Rydberg blockade on an 11-site patch of the triangular lattice, at detuning Δ = 3

11 atoms sit on a triangular grid of spacing 1 (dots are empty):
 .   1   2   .
   3   4   5
 6   7   8   9
  10   .  11
A radius of 1.3 blockades 20 pairs: 1–2, 1–3, 1–4, 2–4, 2–5, 3–4, 3–6, 3–7, 4–5, 4–7, 4–8, 5–8, 5–9, 6–7, 6–10, 7–8, 7–10, 8–9, 8–11, 9–11. No such pair may be doubly excited. In units of half the Rabi frequency, H = −Σ σˣᵢ − Δk on the allowed configurations, where k counts excited atoms and Δ = 3. Bound the lowest energy E₀.

Bounds, including those on Hψ/ψ, ⟨k⟩ and the cliques' levels, are rounded outwards (lower ones down, upper ones up). Widths come from the printed bounds.

Keeping the blockade only inside the cliques {1,3,4}, {2,5}, {6,7,10}, {8,9,11} enlarges the space, which can only lower the energy. Each clique is then a superatom whose drive grows as √size, with lowest level −(3 + √(9 + 4×3))/2 > −3.792 and −(3 + √(9 + 4×2))/2 > −3.562, so E₀ ≥ −3×3.792 − 3.562 = −14.938.

Off-diagonal elements are ≤ 0, so E₀ ≥ min Hψ/ψ for any ψ > 0 (Barta). The N(k) configurations with k excitations leave at most F(k) atoms free to be excited. Take ψ = 1.27ᵏ. Then Hψ/ψ (last column) is lowest for an excited set that leaves the most free:
k | N | such a set | its free atoms | F | −k/1.27 − 3k − 1.27F ≥
0 | 1 | {} | {1…11} | 11 | −13.97
1 | 11 | {10} | {1…5,8,9,11} | 8 | −13.95
2 | 35 | {3,10} | {2,5,8,9,11} | 5 | −13.93
3 | 36 | {1,5,11} | {6,7,10} | 3 | −15.18
4 | 7 | {1,5,6,11} | {} | 0 | −15.15
So this ψ gives E₀ ≥ −15.18. From above, ψ = 3.1ᵏ weights the rows by N×9.61ᵏ ≈ 1, 106, 3232, 31,950, 59,702. The unrounded weights give ⟨k⟩ ≥ 3.592, so E₀ ≤ −(3 + 2/3.1)⟨k⟩ ≤ −13.09.

Now let ψ be any function of k. Barta gives E₀ ≥ −15 if every ratio r(k) = ψ(k+1)/ψ(k) has F(k)r(k) ≤ 15 − 3k − k/r(k−1). Rounding each down:
  r(0) = 15/11 → 1.363
  r(1) = (15 − 3 − 1/1.363)/8 → 1.408
  r(2) = (15 − 6 − 2/1.408)/5 → 1.515
  r(3) = (15 − 9 − 3/1.515)/3 → 1.339
and finally 15 − 12 − 4/1.339 ≈ 0.013 ≥ 0. This is a tridiagonal eigenproblem with squared off-diagonals (k+1)F(k) = 11, 16, 15, 12. Rayleigh's upper bound replaces F(k) by its mean (k+1)N(k+1)/N(k), giving 11, 2²×35/11 ≈ 12.7, 3²×36/35 ≈ 9.26, 4²×7/36 ≈ 3.11.

Or each excited atom brings its own factor:
atoms | neighbours | factor | true occupation ≈
10, 11 | 10: {6,7} | 1.61 | 0.70
1, 2 | 1: {2,3,4} | 1.67 | 0.36
6, 9 | 6: {3,7,10} | 1.14 | 0.09
3, 5 | 3: {1,4,6,7} | 1.67 | 0.52
7, 8 | 7: {3,4,6,8,10} | 1.14 | 0.09
4 | 4: {1,2,3,5,7,8} | 0.25 | 0.001
Of the 90 configurations, none is worse than the first of these three:
  {4,6,9} excited, none free: −9 − 1/0.25 − 2/1.14 ≥ −14.755
  none excited, all free: −4×1.67 − 0.25 − 4×1.14 − 2×1.61 ≥ −14.710
  {2,3,10} excited, {8,9,11} free: −9 − 2/1.67 − 1/1.61 − 2×1.14 − 1.61 ≥ −14.709
So E₀ ≥ −14.755, against −15.18 with one factor.

Barta's and Rayleigh's bounds, each optimized separately, with parameters counted after symmetry and widths relative to the 1.8373 that driving provably gains below −12:
  ψ(k), from the two tridiagonal eigenvalues (4 parameters): [−14.9920, −13.1935], 97.9%
  a factor per excited atom (6 parameters): [−14.6989, −13.6740], 56%
  × a function of k (9 parameters): [−14.5693, −13.6797], 48%
  × a factor per free atom (14 parameters): [−13.9538, −13.8089], 7.9%
  × pair factors at distance 2 in the blockade graph (22 parameters): [−13.9281, −13.8172], 6.0%
  eigenvector (all 90 configurations): [−13.8374, −13.8373]

Eigenvectors also give E₀ ≥ −12.9661 at Δ = 2.75 and −14.7236 at 3.25. By concavity in Δ, the ground state's ⟨k⟩ lies between 4(13.8373 − 12.9661) = 3.4848 and 4(14.7236 − 13.8373) = 3.5452. So a measurement finds one of the 7 maximum independent sets with probability ≥ ⟨k⟩ − 3 ≥ 0.4848 (numerically 0.60).